Limits on short-range order in an alloy on the pyrochlore lattice

The infinite pyrochlore lattice has sites (0,0,0), (1,1,0), (1,0,1), (0,1,1), repeated with periods (2,2,0), (2,0,2) and (0,2,2), with metric R² = x² + y² + z². A fraction θ of the sites hold solute atoms (n = 1), and the rest host atoms (n = 0). Each symmetry class of pairs has a mean P = ⟨nᵢnⱼ⟩ and a Warren–Cowley parameter α = (P − θ²)/(θ − θ²).

class | R² | example | pairs per site
1 | 2 | (0,0,0) to (1,1,0) | 3
2 | 6 | (0,0,0) to (2,−1,1) | 6
3 | 8 | (0,0,0) to (−2,2,0), no site at its midpoint | 3
3′ | 8 | (0,0,0) to (2,2,0), a site at its midpoint | 3

Bound α₃′ from both sides, over all arrangements with (θ, α₁, α₂, α₃) = (1/2, −0.15, −0.1, −0.3), (1/2, 0.2, 0.6, 0.2), (2/5, 0.15, −0.25, −0.15) or (1/3, −0.1, −0.4, 0.4).

An inequality that holds in every state of a small cluster can be averaged over all the cluster's symmetry images. That makes it a linear constraint on the moments (θ, P₁, P₂, P₃, P₃′) in any configuration, periodic or not. Below, a, b, c, … are the values on a cluster's sites, in order, and brackets give the classes of their pairs. Coexisting domains of periodic structures attain any weighted mean of their moments.

For (1/2, −0.15, −0.1, −0.3), P = (1 + α)/4.
On the equilateral triangle a (0,0,0), b (1,1,0), c (1,0,1) [all pairs in class 1], the integer N = a+b+c has ⟨N⟩ = 3θ and ⟨N²⟩ = 3θ + 6P₁, so (N−1)(N−2) ≥ 0 gives L₁ = 1 − 3θ + 3P₁ ≥ 0.
P₁ = (3θ + L₁ − 1)/3 ≥ 1/6, so α₁ ≥ −1/3. Let I be solute atoms only where y ≡ 1 mod 2 (4-site cell, space group Imma), with moments (1/2, 1/6, 1/6, 1/2, 1/2). Pure I attains it.
On (0,0,0), (1,1,0) [in class 1], L₂ = ⟨b(1−a)⟩ = θ − P₁ ≥ 0.
P₁ = θ − L₂ ≤ 1/2, so α₁ ≤ 1. Let II be the pure host, with moments (0, 0, 0, 0, 0). Let III be the pure solute, with moments (1, 1, 1, 1, 1). The mixture (1/2) II + (1/2) III attains it.

Now fix α₁ = −0.15, so that P₁ = 17/80.
On the equilateral triangle a (2,2,0), b (1,0,1), c (3,1,2) [all pairs in class 2], (a+b+c−1)(a+b+c−2) ≥ 0 gives L₃ = 1 − 3θ + 3P₂ ≥ 0.
P₂ = (3θ + L₃ − 1)/3 ≥ 1/6, so α₂ ≥ −1/3. Let IV be solute atoms only where y ≡ 0, 1 mod 4 (8-site cell, space group P-4m2), with moments (1/2, 1/3, 1/6, 1/6, 1/6). The mixture (29/40) I + (11/40) IV attains it.
On (0,0,0), (1,1,0), (2,−1,1) [ab in class 1; ac, bc in 2], (a+b−c)(a+b−c−1) ≥ 0 gives L₄ = θ + P₁ − 2P₂ ≥ 0.
P₂ = (θ + P₁ − L₄)/2 ≤ 57/160, so α₂ ≤ 17/40. Let V be solute atoms only at (0,0,0), (2,3,1), (3,1,2), (1,2,3), with periods (4,0,0), (0,4,0), (0,0,4) (16-site cell, space group P4₁32), with moments (1/4, 0, 1/8, 0, 0). Let VI be solute atoms only where 2x + y ≡ 0, 3 mod 4 (8-site cell, space group P4₁22), with moments (1/2, 1/6, 1/3, 1/6, 1/6). The mixture (11/60) V + (29/40) VI + (11/120) III attains it.

Now fix α₂ = −0.1, so that P₁ = 17/80 and P₂ = 9/40.
On (0,0,0), (−2,2,0), (−2,0,2) [all pairs in class 3], (a+b+c−1)(a+b+c−2) ≥ 0 gives L₅ = 1 − 3θ + 3P₃ ≥ 0.
P₃ = (3θ + L₅ − 1)/3 ≥ 1/6, so α₃ ≥ −1/3. Let VII be solute atoms only at (0,0,0), (2,2,0), (1,5,0), (0,1,1), (3,2,1), (1,4,1), (1,3,2), (0,3,3), with periods (2,0,2), (2,4,−2), (−2,4,2) (16-site cell, space group C2/c), with moments (1/2, 1/6, 1/4, 1/6, 1/3). Let VIII be solute atoms only at (0,−2,−2), (1,−1,−2), (0,2,−2), (1,3,−2), (0,−1,−1), (1,2,−1), (0,−4,0), (1,−3,0), (3,−1,0), (0,0,0), (−1,3,0), (0,−3,1), (−1,−2,1), (3,−2,1), (1,0,1), (0,1,1), (3,2,1), (2,3,1), (1,4,1), (0,−2,2), (−1,1,2), (3,1,2), (0,2,2), (2,4,2), (0,−1,3), (3,0,3), (0,3,3), (0,0,4), (1,5,4), (0,1,5), (1,4,5), (0,5,5), with periods (4,0,−4), (2,0,6), (2,8,−2) (64-site cell, space group P1), with moments (1/2, 7/32, 5/24, 17/96, 1/4). The mixture (19/30) VII + (2/15) VIII + (7/30) IV only reaches −59/180.
On a (2,1,−1), b (4,0,0), c (1,1,0), d (2,2,0), e (2,−1,1), f (1,0,1), g (4,1,1), k (2,0,2), add these lines, whose means follow the arrows:
  2(b + g) + a + d + e + k → 8θ
  4bg + 2(ad + ek) + ac + cd + ef + fk → 12P₁
  −(af + ce + ck + df) − 2(ab + be + dg + gk) → −12P₂
  −2(ag + bd + bk + eg) → −8P₃
Over 2⁸ states the least sum is 0, so L₆ = 2θ + 3P₁ − 3P₂ − 2P₃ ≥ 0.
P₃ = (2θ + 3P₁ − 3P₂ − L₆)/2 ≤ 77/160, so α₃ ≤ 37/40. Let IX be solute atoms only at (1,1,−4), (1,−1,−2), (−1,1,−2), (3,1,−2), (−2,1,−1), (1,2,−1), (0,3,−1), (1,−3,0), (2,−2,0), (−1,−1,0), (0,0,0), (4,0,0), (−3,1,0), (5,1,0), (2,2,0), (−1,3,0), (3,3,0), (7,3,0), (1,5,0), (1,−4,1), (3,−2,1), (−2,−1,1), (0,1,1), (−1,2,1), (1,4,1), (3,6,1), (2,7,1), (0,−2,2), (1,−1,2), (−2,0,2), (3,1,2), (1,3,2), (5,3,2), (3,5,2), (−1,0,3), (2,5,3), (1,1,4), (5,1,4), (0,4,4), (0,5,5), with periods (4,4,−4), (2,2,8), (−2,8,2) (100-site cell, space group R-3m), with moments (2/5, 1/10, 19/100, 13/50, 17/100). The mixture (23/480) II + (5/36) IX + (59/80) I + (109/1440) III only reaches 83/90.

Now fix α₃ = −0.3, so that P₁ = 17/80, P₂ = 9/40 and P₃ = 7/40.
On a (0,0,0), b (1,1,0), c (2,2,0), d (1,0,1), e (0,1,1), f (2,0,2), g (0,2,2) [ab, ad, ae, bc, bd, be, de, df, eg in 1; bf, bg, cd, ce, dg, ef in 2; cf, cg, fg in 3; ac, af, ag in 3′], N = a+b+c+d+e+f+g has ⟨N⟩ = 7θ and ⟨N²⟩ = 7θ + 18P₁ + 12P₂ + 6P₃ + 6P₃′, so (N−3)(N−4) ≥ 0 gives L₇ = 2 − 7θ + 3P₁ + 2P₂ + P₃ + P₃′ ≥ 0.
P₃′ = 7θ + L₇ − 2 − 3P₁ − 2P₂ − P₃ ≥ 19/80, so α₃′ ≥ −1/20. Let X be solute atoms only where 3x − z ≡ 0, 1, 3, 4, 8 mod 10 (20-site cell, space group Cc), with moments (1/2, 1/5, 1/4, 1/6, 7/30). Let XI be solute atoms only where 3x − z ≡ 0, 1, 3, 4, 7 mod 10 (20-site cell, space group C2/c), with moments (1/2, 4/15, 1/6, 1/5, 1/5). The mixture (13/160) VI + (3/16) X + (7/10) VIII + (1/32) XI only reaches −11/240.
On a (0,0,0), b (1,1,0), c (2,2,0), d (2,0,2), e (0,2,2) [ab, bc in 1; bd, be in 2; cd, ce, de in 3; ac, ad, ae in 3′], N = b+c+d+e−a has ⟨N⟩ = 3θ and ⟨N²⟩ = 5θ + 4P₂ + 6P₃ − 6P₃′, so (N−1)(N−2) ≥ 0 gives L₈ = 1 − 2θ + 2P₂ + 3P₃ − 3P₃′ ≥ 0.
P₃′ = (1 − 2θ + 2P₂ + 3P₃ − L₈)/3 ≤ 13/40, so α₃′ ≤ 3/10. Let XII be solute atoms only at (2,0,−2), (−1,1,−2), (3,1,−2), (1,3,−2), (−1,0,−1), (2,1,−1), (−1,4,−1), (1,−3,0), (2,−2,0), (−4,0,0), (0,0,0), (4,0,0), (−3,1,0), (1,1,0), (5,1,0), (−1,3,0), (0,4,0), (0,−3,1), (−1,−2,1), (−3,0,1), (1,0,1), (5,0,1), (−4,1,1), (0,1,1), (4,1,1), (2,3,1), (1,4,1), (2,0,2), (−1,1,2), (5,3,2), (2,4,2), (2,−3,3), (1,−2,3), (−1,0,3), (3,0,3), (−2,1,3), (2,1,3), (0,3,3), (4,3,3), (−1,4,3), (3,4,3), (2,−2,4), (4,0,4), (−1,3,4), (3,3,4), (0,4,4), (4,4,4), (2,3,5), with periods (6,6,0), (6,0,6), (0,6,6) (108-site cell, space group Fddd), with moments (4/9, 2/9, 1/9, 13/81, 17/81). Let XIII be solute atoms only where x − 7y − z ≡ 0, 2, 4, 6, 8 mod 24 (24-site cell, space group C2/m), with moments (11/24, 1/4, 1/8, 11/72, 13/72). Let XIV be solute atoms only at (0,2,−2), (1,3,−2), (0,−1,−1), (1,2,−1), (0,3,−1), (0,0,0), (1,1,0), (0,4,0), (1,0,1), (0,1,1), (0,5,1), (1,−1,2), (2,0,2), (0,2,2), (1,−2,3), (2,1,3), (0,3,3), (0,4,4), with periods (4,0,0), (2,6,0), (2,0,6) (36-site cell, space group Imma), with moments (1/2, 17/54, 11/54, 1/6, 5/18). Let XV be host atoms only where x − 7y − z ≡ 0, 2, 4, 6, 8 mod 24 (24-site cell, space group C2/m), with moments (13/24, 1/3, 5/24, 17/72, 19/72). The mixture (9/104) XII + (1/65) XIII + (42/65) VII + (63/520) XIV + (17/130) XV only reaches 17/78. These bounds on α₃′ span 18% of a lone pair's range, −1 to 1.

For (1/2, 0.2, 0.6, 0.2), P = (1 + α)/4, so P₁ = 3/10, P₂ = 2/5 and P₃ = 3/10.
On the sites of L₇, N = a−b+c−d−e+f+g has ⟨N⟩ = θ and ⟨N²⟩ = 7θ − 6P₁ − 12P₂ + 6P₃ + 6P₃′, so N(N−1) ≥ 0 gives L₉ = θ − P₁ − 2P₂ + P₃ + P₃′ ≥ 0.
P₃′ = P₁ + 2P₂ + L₉ − θ − P₃ ≥ 3/10, so α₃′ ≥ 1/5. The mixture (8/15) V + (1/5) VI + (4/15) III attains it.
On a (2,1,−1), b (0,0,0), c (2,2,0), d (1,0,1), e (0,1,1) [ac, bd, be, de in 1; ab, ad, cd, ce in 2; ae, bc in 3′], N = b+d+e−a−c has ⟨N⟩ = θ and ⟨N²⟩ = 5θ + 8P₁ − 8P₂ − 4P₃′, so N(N−1) ≥ 0 gives L₁₀ = θ + 2P₁ − 2P₂ − P₃′ ≥ 0.
P₃′ = θ + 2P₁ − 2P₂ − L₁₀ ≤ 3/10, so α₃′ ≤ 1/5. The mixture (8/15) V + (1/5) VI + (4/15) III attains it. That forces α₃′ = 1/5.

For (2/5, 0.15, −0.25, −0.15), P = (4 + 6α)/25, so P₁ = 49/250, P₂ = 1/10 and P₃ = 31/250.
On the regular tetrahedron a (0,0,0), b (2,2,0), c (2,0,2), d (0,2,2) [bc, bd, cd in 3; ab, ac, ad in 3′], N = a+b+c+d has ⟨N⟩ = 4θ and ⟨N²⟩ = 4θ + 6P₃ + 6P₃′, so (N−1)(N−2) ≥ 0 gives L₁₁ = 1 − 4θ + 3P₃ + 3P₃′ ≥ 0.
P₃′ = (4θ + L₁₁ − 1 − 3P₃)/3 ≥ 19/250, so α₃′ ≥ −7/20. Let XVI be solute atoms only at (0,0,0), (1,1,0), (1,0,1), (5,0,1), (0,1,1), (3,1,2), (0,2,2), (0,1,5), with periods (0,4,0), (4,2,2), (−2,2,4) (20-site cell, space group I-4), with moments (2/5, 1/6, 1/5, 2/15, 1/15). Let XVII be solute atoms only where 3x − z ≡ 0, 1, 7, 8 mod 10 (20-site cell, space group I4₁/a), with moments (2/5, 1/5, 1/15, 2/15, 1/15). Let XVIII be solute atoms only where 5x + z ≡ 0, 1, 5, 6, 9 mod 12 (24-site cell, space group Pmma), with moments (5/12, 1/4, 1/9, 1/12, 5/36). The mixture (4/175) V + (6/35) XVI + (33/50) XVII + (117/875) XVIII + (3/250) VI attains it.
On a cluster of 16 sites, optimized weights (not listed), checked on all 2¹⁶ states, give L₁₂ = 10 − 25θ − 9P₁ + 48P₂ + 24P₃ − 27P₃′ ≥ 0.
P₃′ = (10 − 25θ − 9P₁ + 48P₂ + 24P₃ − L₁₂)/27 ≤ 167/750, so α₃′ ≤ 47/180. Let XIX be solute atoms only where z ≡ 0 mod 3 (12-site cell, space group I4₁/amd), with moments (1/3, 1/9, 0, 1/9, 1/9). Let XX be solute atoms only at (0,0,0), (1,5,0), (1,0,1), (2,3,1), (0,5,1), (1,3,2), with periods (2,0,2), (2,4,−2), (−2,4,2) (16-site cell, space group Cmcm), with moments (3/8, 1/12, 1/8, 1/12, 5/24). Let XXI be solute atoms only at (0,0,0), (2,2,0), (0,1,1), (4,1,1), (2,3,1), (0,3,3), (1,0,5), (0,1,5), (1,2,7), (0,3,7), with periods (2,0,2), (0,4,0), (6,0,−6) (24-site cell, space group P2₁/c), with moments (5/12, 1/9, 1/9, 11/36, 13/36). Let XXII be solute atoms only at (0,0,0), (1,1,0), (5,1,0), (2,2,0), (1,0,1), (5,0,1), (0,1,1), (2,3,1), (0,2,2), (0,3,3), with periods (4,2,−2), (4,−2,2), (2,4,2) (24-site cell, space group C2/m), with moments (5/12, 1/4, 11/72, 1/12, 2/9). The mixture (56307/210250) XIX + (152/105125) XX + (8214/105125) XXI + (46992/105125) XXII + (43227/210250) XII only reaches 25709/151380. These bounds on α₃′ span 37% of a lone pair's range, −2/3 to 1.

For (1/3, −0.1, −0.4, 0.4), P = (1 + 2α)/9, so P₁ = 4/45, P₂ = 1/45 and P₃ = 1/5.
On a (2,1,−1), b (1,2,−1), c (0,0,0), d (1,1,0), e (2,2,0), f (1,0,1), g (0,1,1) [ab, ad, ae, bd, be, cd, cf, cg, de, df, dg, fg in 1; ac, af, bc, bg, ef, eg in 2; ag, bf, ce in 3′], N = a+b+c+d+e+f+g has ⟨N⟩ = 7θ and ⟨N²⟩ = 7θ + 24P₁ + 12P₂ + 6P₃′, so (N−2)(N−3) ≥ 0 gives L₁₃ = 3 − 14θ + 12P₁ + 6P₂ + 3P₃′ ≥ 0.
P₃′ = (14θ + L₁₃ − 3 − 12P₁ − 6P₂)/3 ≥ 7/45, so α₃′ ≥ 1/5. Let XXIII be solute atoms only where x + y + z ≡ 0 mod 4 (4-site cell, space group R-3m), with moments (1/4, 0, 0, 1/4, 1/4). Let XXIV be solute atoms only at (1,1,0), (0,1,1), (0,5,1), with periods (2,0,2), (0,2,2), (2,2,−4) (8-site cell, space group C2/m), with moments (3/8, 1/12, 1/12, 3/8, 1/4). The mixture (2/15) XXIII + (3/5) XIX + (4/15) XXIV only reaches 1/4.
On (3,0,−1), (0,0,0), (2,2,0) [ac in 2; bc in 3′; ab in a further class 4, with R² = 10], (a−b+c)(a−b+c−1) ≥ 0 gives θ + P₂ − P₃′ − P₄ ≥ 0. On the tetrahedron a (2,1,−1), b (3,−1,0), c (0,0,0), d (1,0,1) [cd in 1; ab, ac, ad, bd in 2; bc in 4], N = a+b+c+d has ⟨N⟩ = 4θ and ⟨N²⟩ = 4θ + 2P₁ + 8P₂ + 2P₄, so (N−1)(N−2) ≥ 0 gives 1 − 4θ + P₁ + 4P₂ + P₄ ≥ 0. Adding these two cancels P₄ and leaves L₁₄ = 1 − 3θ + P₁ + 5P₂ − P₃′ ≥ 0.
P₃′ = 1 − 3θ + P₁ + 5P₂ − L₁₄ ≤ 1/5, so α₃′ ≤ 2/5. The mixture (4/15) XXIII + (3/5) XIX + (2/15) I attains it. These bounds on α₃′ span 13% of a lone pair's range, −1/2 to 1. They rule out α₃′ = 0.

The searches whose results were kept took 3 s.